Which orbitals need the T2′ condition

Example 1: the molecule BH₂P (SMILES B=P), in 6-31G

The molecule BH₂P (SMILES B=P). Its nuclei are fixed at these points, in Å:
B −0.09 −1.194 0
P 0.104 0.488 0
H3 0.063 −2.333 0
H4 −1.18 0.979 0
We keep 10 electrons in 20 localized RHF/6-31G orbitals, and freeze 12 core electrons. Filled in Hartree–Fock: 1 = σ(B–P), 2 = πz(B–P), 3 = σ(B–H3), 4 = sp(P), 5 = σ(P–H4). Empty: 6 = p(B), 7 = σ*(B–P), 8 = πz*(B–P), 9 = σ*(B–H3), 10 = σ*(P–H4). Outer (empty, and beyond the valence shells): 11–14 = s, px, py, pz on B; 15–18 = s, px, py, pz on P; 19 = s on H3; 20 = s on H4.

H is the Hamiltonian in these orbitals, defined by its integrals rounded to doubles, and E₀ is its lowest singlet energy, in this finite basis and not the continuum. Energies are in millihartree, measured from the Hartree–Fock energy, rounded to −366.44832 hartree. Hartree–Fock means the solution that our iterations reach, which need not be the lowest. Bounds are proved, rounding errors included, and other numbers are only computed. The bounds are rounded outwards, and the windows between them come from the printed numbers, as do percentages. A solve can stop short of its optimum, usually by under 0.1 millihartree, so two solves of the same program can differ slightly.

A lower bound L comes from a semidefinite program that writes H − L as a sum of squares, plus terms that vanish at this electron number and spin. The P, Q and G conditions supply the squares O†O in which O is a sum of terms a_p a_q (P), of terms a†_p a†_q (Q), or of terms a†_p a_q and a constant (G). The T2′ condition supplies (C + u)†(C + u) + (C + v)(C + v)†, whose three-body parts cancel. Here C is a sum of cubic terms a†_p a_q a_r, and u and v are sums of single annihilators. We use the doublet part of T2′, in which C has spin ½ and is a sum of terms E_pq a_r, where E_pq = a†_p↑ a_q↑ + a†_p↓ a_q↓. The dual program minimizes the energy over one- and two-electron density matrices that give the vanishing terms a zero mean and no allowed square a negative one. No real state need have these relaxed density matrices. A square's mean is a quadratic form in its coefficients, so each condition says that this form's matrix has no negative eigenvalue. To write it, we normal-order the terms with respect to Hartree–Fock, and count distinct products of spin-orbital operators as orthonormal.

An upper bound comes from a trial state, for which we try two or more choices of orbitals and starting point, suggested by a rough solve with T2′, and keep the most promising. Apart from the bound, we compute the state's second-order perturbation correction, from a random sample of its terms if there are too many to sum.

A selected-CI trial state of about 500,000 determinants in localized orbitals gives E₀ ≤ −142.6, and second-order perturbation theory would lower its energy by 0.20. P, Q and G give E₀ ≥ −184.4, so the window between the bounds is 41.8 wide.

The whole T2′ matrix has rows for 20³ = 8000 index triples pqr. It gives E₀ ≥ −144.4, a window of 1.8. To see which orbitals it needs, we now allow only the triples with at least two indices in a set A, and let u and v range over all orbitals. Each round tries adding each group of orbitals to A, and also loosening the rule so that a triple needs one index fewer in A, and keeps the change that gains most per new triple. We stop once we have 94% of the whole matrix's gain or 70% of its triples, or when only one group is left. A group's change in occupation is the sum of |occupation − Hartree–Fock occupation| over its orbitals.
group | orbitals | change in occupation in the trial state | in the relaxed density matrices of P, Q and G
σ(B–P) | 1, 7 | 0.065 | 0.089
πz(B–P) | 2, 8 | 0.176 | 0.234
σ(B–H3) | 3, 9 | 0.051 | 0.076
sp(P) | 4 | 0.062 | 0.088
σ(P–H4) | 5, 10 | 0.069 | 0.091
p(B) | 6 | 0.057 | 0.085
outer s(B) | 11 | 0.004 | 0.005
outer p(B) | 12–14 | 0.008 | 0.011
outer s(P) | 15 | 0.007 | 0.012
outer p(P) | 16–18 | 0.016 | 0.025
outer(H) | 19, 20 | 0.006 | 0.007

Before trying a change, we find the lowest and the fifth-lowest eigenvalue of the enlarged T2′ matrix at the present relaxed density matrices, in thousandths. A negative eigenvalue is a violation, and any above −0.05 is shown as 0. We also find the excess pair energy: how much lower the relaxed density matrices put the mean of H's double excitations ij → ab, from occupied to empty orbitals, than the trial state does. It counts the excitations whose four indices would contain an allowed triple for the first time. We leave it out where it is negligible for every change, and altogether if the relaxed one-electron density matrix, with either none or all of the triples, is far from the trial state's.

Round 1, with A empty.
change | new triples | lowest eigenvalue | fifth | excess pair energy
σ(B–P) | 224 | −2.9 | −0.4 | 10.5
πz(B–P) | 224 | −6.7 | −4.4 | 12.9
σ(B–H3) | 224 | −4.9 | −1.9 | 6.8
sp(P) | 58 | 0 | 0 | 5.4
σ(P–H4) | 224 | −4.4 | −2.1 | 6.8
p(B) | 58 | 0 | 0 | 3.6
outer s(B) | 58 | 0 | 0 | 0.1
outer p(B) | 486 | 0 | 0 | 0.6
outer s(P) | 58 | 0 | 0 | 0.7
outer p(P) | 486 | 0 | 0 | 1.3
outer(H) | 224 | 0 | 0 | 0.6
Gains (here and below, from the unrounded bounds), largest first: σ(B–H3) 0.56, πz(B–P) 0.56, σ(P–H4) 0.56, σ(B–P) 0.13, sp(P) 0.00, p(B) 0.00, outer s(B) 0.00, outer p(B) 0.00, outer s(P) 0.00, outer p(P) 0.00, outer(H) 0.00.
We add σ(B–H3), which allows 2³ + 3·2²·18 = 224 triples and gives E₀ ≥ −183.9, a window of 41.3.

Round 2, with A = {3, 9}.
change | new triples | lowest eigenvalue | fifth | excess pair energy
σ(B–P) | 608 | −8.5 | −6.0 | 13.2
πz(B–P) | 608 | −9.4 | −7.7 | 11.9
sp(P) | 262 | −3.2 | −1.8 | 6.2
σ(P–H4) | 608 | −7.1 | −3.9 | 7.6
p(B) | 262 | −4.3 | −2.4 | 3.0
outer s(B) | 262 | −1.1 | −0.6 | 0.6
outer p(B) | 1026 | −1.2 | −0.8 | 0.9
outer s(P) | 262 | −0.9 | −0.3 | 0.8
outer p(P) | 1026 | −1.1 | −0.7 | 1.8
outer(H) | 608 | −1.1 | −0.5 | 0.4
looser rule | 1944 | −17.4 | −9.0 | 5.2
Gains, largest first: looser rule 7.5, πz(B–P) 3.1, σ(B–P) 2.8, σ(P–H4) 1.5, p(B) 0.65, sp(P) 0.45, outer p(B) 0.39, outer s(B) 0.28, outer p(P) 0.25, outer(H) 0.25, outer s(P) 0.11.
We add πz(B–P), which allows 4³ + 3·4²·16 = 832 triples and gives E₀ ≥ −180.7, a window of 38.1.

Round 3, with A = {2, 3, 8, 9}.
change | new triples | lowest eigenvalue | fifth | excess pair energy
σ(B–P) | 896 | −7.6 | −5.4 | 10.7
sp(P) | 418 | −6.7 | −3.8 | 6.7
σ(P–H4) | 896 | −11.0 | −8.5 | 7.4
p(B) | 418 | −9.3 | −4.0 | 3.1
outer s(B) | 418 | −1.4 | −0.7 | 0.4
outer p(B) | 1422 | −2.0 | −1.3 | 1.1
outer s(P) | 418 | −1.5 | −0.8 | 0.6
outer p(P) | 1422 | −4.8 | −2.0 | 3.9
outer(H) | 896 | −1.2 | −0.8 | 0.4
looser rule | 3072 | −18.3 | −11.0 | 6.3
Gains, largest first: looser rule 16.0, σ(B–P) 6.1, σ(P–H4) 5.6, p(B) 3.2, sp(P) 3.1, outer p(P) 2.5, outer p(B) 1.8, outer s(B) 0.78, outer(H) 0.78, outer s(P) 0.58.
We add p(B), which allows 5³ + 3·5²·15 = 1250 triples and gives E₀ ≥ −177.5, a window of 34.9.

Round 4, with A = {2, 3, 6, 8, 9}.
change | new triples | lowest eigenvalue | fifth | excess pair energy
σ(B–P) | 1004 | −10.2 | −6.3 | 9.5
sp(P) | 478 | −8.0 | −4.7 | 6.9
σ(P–H4) | 1004 | −13.3 | −8.8 | 8.2
outer s(B) | 478 | −2.0 | −0.9 | 0.4
outer p(B) | 1566 | −3.1 | −1.4 | 1.6
outer s(P) | 478 | −1.8 | −1.2 | 0.8
outer p(P) | 1566 | −5.4 | −2.7 | 4.1
outer(H) | 1004 | −2.2 | −1.0 | 0.3
looser rule | 3375 | −16.0 | −10.5 | 7.7
Gains, largest first: looser rule 16.8, σ(B–P) 9.6, σ(P–H4) 7.8, sp(P) 4.6, outer p(P) 3.5, outer p(B) 2.8, outer s(B) 1.5, outer(H) 1.5, outer s(P) 0.99.
We add sp(P), which allows 6³ + 3·6²·14 = 1728 triples and gives E₀ ≥ −172.9, a window of 30.3.

Round 5, with A = {2–4, 6, 8, 9}.
change | new triples | lowest eigenvalue | fifth | excess pair energy
σ(B–P) | 1088 | −10.3 | −6.4 | 8.8
σ(P–H4) | 1088 | −12.1 | −8.6 | 7.6
outer s(B) | 526 | −1.8 | −0.7 | 0.6
outer p(B) | 1674 | −3.0 | −1.2 | 1.7
outer s(P) | 526 | −2.7 | −1.3 | 1.1
outer p(P) | 1674 | −4.8 | −2.6 | 3.3
outer(H) | 1088 | −2.2 | −1.0 | 0.4
looser rule | 3528 | −13.2 | −8.5 | 6.8
Gains, largest first: looser rule 18.5, σ(B–P) 12.8, σ(P–H4) 10.1, outer p(P) 4.6, outer p(B) 3.2, outer(H) 1.8, outer s(B) 1.6, outer s(P) 1.6.
We add σ(B–P), which allows 8³ + 3·8²·12 = 2816 triples and gives E₀ ≥ −160.1, a window of 17.5.

Round 6, with A = {1–4, 6–9}.
change | new triples | lowest eigenvalue | fifth | excess pair energy
σ(P–H4) | 1184 | −9.4 | −5.2 | 5.0
outer s(B) | 586 | −1.3 | −0.5 | 0.2
outer p(B) | 1782 | −1.6 | −1.0 | 0.6
outer s(P) | 586 | −2.7 | −1.2 | 0.6
outer p(P) | 1782 | −3.8 | −1.8 | 2.0
outer(H) | 1184 | −1.7 | −0.8 | 0.4
looser rule | 3456 | −7.8 | −4.7 | 3.0
Gains, largest first: looser rule 12.5, σ(P–H4) 11.0, outer p(P) 4.5, outer p(B) 2.8, outer s(P) 2.0, outer(H) 1.8, outer s(B) 1.5.
We add σ(P–H4), which allows 10³ + 3·10²·10 = 4000 triples and gives E₀ ≥ −149.1, a window of 6.5.

Round 7, with A = {1–10}.
change | new triples | lowest eigenvalue | fifth
outer s(B) | 598 | −1.1 | −0.4
outer p(B) | 1746 | −1.3 | −0.6
outer s(P) | 598 | −1.7 | −0.4
outer p(P) | 1746 | −2.1 | −0.8
outer(H) | 1184 | −1.4 | −0.7
looser rule | 3000 | −2.6 | −1.4
Gains, largest first: looser rule 4.6, outer p(P) 2.3, outer p(B) 1.9, outer(H) 1.6, outer s(P) 1.4, outer s(B) 1.2.
We add outer s(P), which allows 11³ + 3·11²·9 = 4598 triples and gives E₀ ≥ −147.7, a window of 5.1.

Round 8, with A = {1–10, 15}.
change | new triples | lowest eigenvalue | fifth
outer s(B) | 586 | −1.0 | −0.4
outer p(B) | 1674 | −1.1 | −0.5
outer p(P) | 1674 | −1.1 | −0.6
outer(H) | 1148 | −1.2 | −0.6
looser rule | 2673 | −2.1 | −1.2
Gains, largest first: looser rule 3.3, outer p(P) 1.6, outer p(B) 1.5, outer(H) 1.4, outer s(B) 1.0.
We add outer s(B), which allows 12³ + 3·12²·8 = 5184 triples and gives E₀ ≥ −146.7, a window of 4.1.

So 65% of the triples gain 37.7 of the possible 40.0, or 94%.

Example 2: methylenephosphorane with the three bonds at C each 24° out of plane, in 6-31G

The definitions and methods carry over from above, with every symbol now referring to this example.

Methylenephosphorane (CH₅P, SMILES C=[PH3]), with the three bonds at C each 24° out of plane. Its nuclei are fixed at these points, in Å:
C −1.112 0.519 0
P 0.437 −0.163 0
H3 −1.603 0.075 −0.863
H4 −1.603 0.075 0.863
H5 1.159 0.319 −1.072
H6 1.012 −1.468 0
H7 1.159 0.319 1.072
We keep 14 electrons in 26 localized RHF/6-31G orbitals, and freeze 12 core electrons. Filled in Hartree–Fock: 1 = sp(C), 2 = σ(C–P), 3 = σ(C–H3), 4 = σ(C–H4), 5 = σ(P–H5), 6 = σ(P–H6), 7 = σ(P–H7). Empty: 8 = σ*(C–P), 9 = σ*(C–H3), 10 = σ*(C–H4), 11 = σ*(P–H5), 12 = σ*(P–H6), 13 = σ*(P–H7). Outer (empty, and beyond the valence shells): 14–17 = s, px, py, pz on C; 18–21 = s, px, py, pz on P; 22 = s on H3; 23 = s on H4; 24 = s on H5; 25 = s on H6; 26 = s on H7.

Energies are in millihartree, measured from the Hartree–Fock energy, rounded to −381.27230 hartree.

A selected-CI trial state of about 1 million determinants in localized orbitals gives E₀ ≤ −197.5, and second-order perturbation theory would lower its energy by 1.6. P, Q and G give E₀ ≥ −268.8, so the window between the bounds is 71.3 wide.

The whole T2′ matrix has rows for 26³ = 17576 index triples pqr. It gives E₀ ≥ −201.3, a window of 3.8. To see which orbitals it needs, we now allow only the triples with all three indices in a set A, and let u and v range over all orbitals.
group | orbitals | change in occupation in the trial state | in the relaxed density matrices of P, Q and G
sp(C) | 1 | 0.063 | 0.126
σ(C–P) | 2, 8 | 0.073 | 0.106
C–H bonds | 3, 4, 9, 10 | 0.108 | 0.152
P–H bonds | 5–7, 11–13 | 0.200 | 0.294
outer s(C) | 14 | 0.004 | 0.005
outer p(C) | 15–17 | 0.017 | 0.025
outer s(P) | 18 | 0.003 | 0.006
outer p(P) | 19–21 | 0.013 | 0.029
outer(H) | 22–26 | 0.015 | 0.022

We start with C–H bonds and P–H bonds, where the trial state changes the occupations most. That allows 10³ = 1000 triples and gives E₀ ≥ −265.8, a window of 68.3.

Round 1, with A = {3–7, 9–13}.
change | new triples | lowest eigenvalue | fifth | excess pair energy
sp(C) | 331 | −8.0 | −6.1 | 8.0
σ(C–P) | 728 | −14.8 | −9.9 | 21.0
outer s(C) | 331 | −0.6 | −0.4 | 0.8
outer p(C) | 1197 | −3.0 | −2.0 | 3.8
outer s(P) | 331 | −0.9 | −0.7 | 1.3
outer p(P) | 1197 | −4.6 | −2.9 | 4.7
outer(H) | 2375 | −3.0 | −1.9 | 3.7
looser rule | 4800 | −19.9 | −14.4 | 23.7
Gains (here and below, from the unrounded bounds), largest first: looser rule 26.7, σ(C–P) 11.1, sp(C) 4.5, outer p(P) 3.3, outer(H) 2.5, outer p(C) 1.9, outer s(P) 0.49, outer s(C) 0.32.
We add σ(C–P), which allows 12³ = 1728 triples and gives E₀ ≥ −254.7, a window of 57.2.

Round 2, with A = {2–13}.
change | new triples | lowest eigenvalue | fifth | excess pair energy
sp(C) | 469 | −13.2 | −7.5 | 5.8
outer s(C) | 469 | −1.0 | −0.6 | 1.2
outer p(C) | 1647 | −3.8 | −3.0 | 4.0
outer s(P) | 469 | −1.4 | −0.9 | 2.0
outer p(P) | 1647 | −6.0 | −4.0 | 5.5
outer(H) | 3185 | −3.1 | −2.5 | 4.1
looser rule | 6048 | −15.4 | −12.4 | 15.3
Gains, largest first: looser rule 34.6, sp(C) 12.0, outer p(P) 8.1, outer p(C) 6.6, outer(H) 5.5, outer s(P) 1.6, outer s(C) 1.3.
We add sp(C), which allows 13³ = 2197 triples and gives E₀ ≥ −242.7, a window of 45.2.

Round 3, with A = {1–13}.
change | new triples | lowest eigenvalue | fifth | excess pair energy
outer s(C) | 547 | −1.2 | −0.8 | 2.9
outer p(C) | 1899 | −4.6 | −3.0 | 5.9
outer s(P) | 547 | −1.6 | −0.9 | 1.9
outer p(P) | 1899 | −5.8 | −4.1 | 5.3
outer(H) | 3635 | −3.1 | −2.6 | 4.1
looser rule | 6591 | −11.2 | −7.7 | 13.9
Gains, largest first: looser rule 33.2, outer p(P) 9.4, outer p(C) 9.3, outer(H) 7.2, outer s(P) 2.1, outer s(C) 2.0.
We loosen the rule to at least two indices in A, which allows 13³ + 3·13²·13 = 8788 triples and gives E₀ ≥ −209.5, a window of 12.0.

Round 4, with A = {1–13}.
change | new triples | lowest eigenvalue | fifth
outer s(C) | 1012 | −0.7 | −0.3
outer p(C) | 2988 | −1.4 | −0.6
outer s(P) | 1012 | −1.0 | −0.3
outer p(P) | 2988 | −1.5 | −0.7
outer(H) | 4820 | −1.4 | −1.1
looser rule | 6591 | −2.4 | −1.9
Gains, largest first: looser rule 8.0, outer(H) 4.2, outer p(P) 3.0, outer p(C) 2.9, outer s(P) 1.3, outer s(C) 1.2.
We add outer s(P), which allows 14³ + 3·14²·12 = 9800 triples and gives E₀ ≥ −208.3, a window of 10.8.

Round 5, with A = {1–13, 18}.
change | new triples | lowest eigenvalue | fifth
outer s(C) | 1000 | −0.7 | −0.2
outer p(C) | 2916 | −1.3 | −0.5
outer p(P) | 2916 | −1.0 | −0.6
outer(H) | 4640 | −1.3 | −1.1
looser rule | 6048 | −1.9 | −1.6
Gains, largest first: looser rule 6.8, outer(H) 3.9, outer p(C) 2.7, outer p(P) 2.3, outer s(C) 1.1.
We loosen the rule to at least one index in A, which allows 26³ − 12³ = 15848 triples and gives E₀ ≥ −201.4, a window of 3.9.

So 90% of the triples gain 67.4 of the possible 67.5, or 100%.

Example 3: the molecule CH₂BN (SMILES B1=CN1) with its B–C bond stretched to 2.10 Å, in 6-31G

The definitions and methods carry over from above, with every symbol now referring to this example.

The molecule CH₂BN (SMILES B1=CN1), with its B–C bond stretched from 1.54 to 2.10 Å. Its nuclei are fixed at these points, in Å:
B −0.154 −1.296 0
C −0.595 0.757 0
N 0.466 −0.024 0
H4 −0.373 1.83 0
H5 1.448 0.283 0
We keep 14 electrons in 28 localized RHF/6-31G orbitals, and freeze 6 core electrons. Filled in Hartree–Fock: 1 = s(B), 2 = σ(B–N), 3 = sp(C), 4 = σ(C–N), 5 = πz(C–N), 6 = σ(C–H4), 7 = σ(N–H5). Empty: 8 = pz(B), 9 = p(B), 10 = σ*(B–N), 11 = σ*(C–N), 12 = πz*(C–N), 13 = σ*(C–H4), 14 = σ*(N–H5). Outer (empty, and beyond the valence shells): 15–18 = s, px, py, pz on B; 19–22 = s, px, py, pz on C; 23–26 = s, px, py, pz on N; 27 = s on H4; 28 = s on H5.

Energies are in millihartree, measured from the Hartree–Fock energy, rounded to −117.94882 hartree.

A selected-CI trial state of about 500,000 determinants in localized orbitals gives E₀ ≤ −258.7, and second-order perturbation theory would lower its energy by 4.1. P, Q and G give E₀ ≥ −363.4, so the window between the bounds is 104.7 wide.

The whole T2′ matrix has rows for 28³ = 21952 index triples pqr. It gives E₀ ≥ −267.2, a window of 8.5. To see which orbitals it needs, we now allow only the triples with at least two indices in a set A, and let u and v range over all orbitals.
group | orbitals | change in occupation in the trial state | in the relaxed density matrices of P, Q and G
s(B) | 1 | 0.115 | 0.234
σ(B–N) | 2, 10 | 0.047 | 0.084
sp(C) | 3 | 0.063 | 0.183
σ(C–N) | 4, 11 | 0.051 | 0.075
πz(C–N) | 5, 12 | 0.134 | 0.285
σ(C–H4) | 6, 13 | 0.052 | 0.089
σ(N–H5) | 7, 14 | 0.054 | 0.089
empty(B) | 8, 9 | 0.130 | 0.250
outer(heavy atoms) | 15–26 | 0.050 | 0.080
outer(H) | 27, 28 | 0.005 | 0.009

Round 1, with A empty.
change | new triples | lowest eigenvalue | fifth | excess pair energy
s(B) | 82 | −0.4 | 0 | 4.8
σ(B–N) | 320 | −2.6 | −0.6 | 16.5
sp(C) | 82 | 0 | 0 | 6.2
σ(C–N) | 320 | −2.2 | −1.3 | 17.3
πz(C–N) | 320 | −12.8 | −4.0 | 21.1
σ(C–H4) | 320 | −3.4 | −1.5 | 9.6
σ(N–H5) | 320 | −3.2 | −1.8 | 12.3
empty(B) | 320 | −9.6 | −3.1 | 10.8
outer(heavy atoms) | 8640 | −0.7 | −0.4 | 13.3
outer(H) | 320 | 0 | 0 | 1.1
Gains (here and below, from the unrounded bounds), largest first: πz(C–N) 0.91, σ(C–H4) 0.35, σ(N–H5) 0.34, σ(C–N) 0.20, empty(B) 0.19, outer(heavy atoms) 0.18, σ(B–N) 0.12, s(B) 0.00, sp(C) 0.00, outer(H) 0.00.
We add πz(C–N), which allows 2³ + 3·2²·26 = 320 triples and gives E₀ ≥ −362.5, a window of 103.8.

Round 2, with A = {5, 12}.
change | new triples | lowest eigenvalue | fifth | excess pair energy
s(B) | 382 | −18.4 | −8.5 | 6.5
σ(B–N) | 896 | −7.6 | −5.3 | 17.9
sp(C) | 382 | −9.8 | −4.6 | 7.6
σ(C–N) | 896 | −7.6 | −4.9 | 17.9
σ(C–H4) | 896 | −9.9 | −6.2 | 10.0
σ(N–H5) | 896 | −7.3 | −5.6 | 14.2
empty(B) | 896 | −27.3 | −17.3 | 16.8
outer(heavy atoms) | 10656 | −7.6 | −4.8 | 15.0
outer(H) | 896 | −0.8 | −0.4 | 1.4
looser rule | 4056 | −41.7 | −20.3 | 17.4
Gains, largest first: looser rule 21.4, outer(heavy atoms) 6.1, empty(B) 5.7, σ(C–H4) 4.5, σ(C–N) 3.7, σ(N–H5) 3.6, σ(B–N) 3.1, s(B) 1.9, sp(C) 1.2, outer(H) 0.14.
We add empty(B), which allows 4³ + 3·4²·24 = 1216 triples and gives E₀ ≥ −356.8, a window of 98.1.

Round 3, with A = {5, 8, 9, 12}.
change | new triples | lowest eigenvalue | fifth | excess pair energy
s(B) | 634 | −14.2 | −9.5 | 4.1
σ(B–N) | 1376 | −11.6 | −7.4 | 15.8
sp(C) | 634 | −10.2 | −6.7 | 7.5
σ(C–N) | 1376 | −9.1 | −6.4 | 17.6
σ(C–H4) | 1376 | −11.9 | −7.4 | 10.0
σ(N–H5) | 1376 | −10.1 | −7.0 | 13.5
outer(heavy atoms) | 12096 | −10.3 | −6.6 | 18.7
outer(H) | 1376 | −1.9 | −0.8 | 1.3
looser rule | 6912 | −34.9 | −17.2 | 15.0
Gains, largest first: looser rule 33.5, outer(heavy atoms) 16.1, σ(B–N) 8.7, σ(C–N) 8.5, σ(N–H5) 8.0, σ(C–H4) 7.5, s(B) 4.7, sp(C) 4.1, outer(H) 0.65.
We add s(B), which allows 5³ + 3·5²·23 = 1850 triples and gives E₀ ≥ −352.1, a window of 93.4.

Round 4, with A = {1, 5, 8, 9, 12}.
change | new triples | lowest eigenvalue | fifth | excess pair energy
σ(B–N) | 1580 | −11.9 | −7.7 | 15.0
sp(C) | 742 | −10.9 | −6.9 | 8.1
σ(C–N) | 1580 | −9.7 | −7.2 | 17.8
σ(C–H4) | 1580 | −12.3 | −7.6 | 10.3
σ(N–H5) | 1580 | −10.7 | −7.3 | 13.4
outer(heavy atoms) | 12600 | −10.7 | −7.7 | 18.1
outer(H) | 1580 | −1.8 | −1.0 | 1.3
looser rule | 7935 | −28.1 | −14.2 | 15.7
Gains, largest first: looser rule 35.1, outer(heavy atoms) 19.3, σ(B–N) 12.4, σ(C–N) 10.4, σ(N–H5) 9.7, σ(C–H4) 8.7, sp(C) 5.8, outer(H) 0.94.
We add σ(B–N), which allows 7³ + 3·7²·21 = 3430 triples and gives E₀ ≥ −339.7, a window of 81.0.

Round 5, with A = {1, 2, 5, 8–10, 12}.
change | new triples | lowest eigenvalue | fifth | excess pair energy
sp(C) | 922 | −9.3 | −6.4 | 7.4
σ(C–N) | 1916 | −11.0 | −7.3 | 18.2
σ(C–H4) | 1916 | −12.1 | −7.5 | 10.4
σ(N–H5) | 1916 | −12.0 | −7.9 | 14.7
outer(heavy atoms) | 13176 | −9.9 | −7.1 | 15.5
outer(H) | 1916 | −1.7 | −1.2 | 1.5
looser rule | 9261 | −23.2 | −11.8 | 15.5
Gains, largest first: looser rule 37.3, outer(heavy atoms) 22.0, σ(N–H5) 16.2, σ(C–N) 16.1, σ(C–H4) 10.7, sp(C) 7.5, outer(H) 1.6.
We add σ(N–H5), which allows 9³ + 3·9²·19 = 5346 triples and gives E₀ ≥ −323.5, a window of 64.8.

Round 6, with A = {1, 2, 5, 7–10, 12, 14}.
change | new triples | lowest eigenvalue | fifth | excess pair energy
sp(C) | 1054 | −7.4 | −5.7 | 7.3
σ(C–N) | 2156 | −9.7 | −6.3 | 15.2
σ(C–H4) | 2156 | −12.1 | −7.0 | 10.3
outer(heavy atoms) | 13176 | −9.2 | −6.4 | 11.8
outer(H) | 2156 | −1.4 | −1.0 | 1.0
looser rule | 9747 | −17.1 | −9.2 | 10.8
Gains, largest first: looser rule 33.4, outer(heavy atoms) 22.3, σ(C–N) 19.6, σ(C–H4) 12.4, sp(C) 8.6, outer(H) 2.1.
We add σ(C–N), which allows 11³ + 3·11²·17 = 7502 triples and gives E₀ ≥ −303.9, a window of 45.2.

Round 7, with A = {1, 2, 4, 5, 7–12, 14}.
change | new triples | lowest eigenvalue | fifth | excess pair energy
sp(C) | 1138 | −8.0 | −5.2 | 6.7
σ(C–H4) | 2300 | −11.3 | −6.7 | 10.1
outer(heavy atoms) | 12600 | −8.1 | −4.6 | 8.2
outer(H) | 2300 | −1.4 | −1.1 | 1.0
looser rule | 9537 | −12.0 | −7.8 | 7.8
Gains, largest first: looser rule 26.6, outer(heavy atoms) 20.2, σ(C–H4) 14.9, sp(C) 10.7, outer(H) 2.4.
We add sp(C), which allows 12³ + 3·12²·16 = 8640 triples and gives E₀ ≥ −293.2, a window of 34.5.

Round 8, with A = {1–5, 7–12, 14}.
change | new triples | lowest eigenvalue | fifth | excess pair energy
σ(C–H4) | 2336 | −8.7 | −4.7 | 7.7
outer(heavy atoms) | 12096 | −6.4 | −3.9 | 4.4
outer(H) | 2336 | −1.3 | −0.8 | 0.8
looser rule | 9216 | −7.4 | −4.9 | 4.2
Gains, largest first: looser rule 21.1, outer(heavy atoms) 17.3, σ(C–H4) 15.0, outer(H) 2.4.
We add σ(C–H4), which allows 14³ + 3·14²·14 = 10976 triples and gives E₀ ≥ −278.2, a window of 19.5.

Round 9, with A = {1–14}.
change | new triples | lowest eigenvalue | fifth
outer(heavy atoms) | 10656 | −3.6 | −1.9
outer(H) | 2336 | −1.3 | −0.4
looser rule | 8232 | −3.6 | −2.0
Gains, largest first: looser rule 10.7, outer(heavy atoms) 10.1, outer(H) 2.1.
We loosen the rule to at least one index in A, which allows 28³ − 14³ = 19208 triples and gives E₀ ≥ −267.5, a window of 8.8.

So 88% of the triples gain 95.9 of the possible 96.2, or 100%.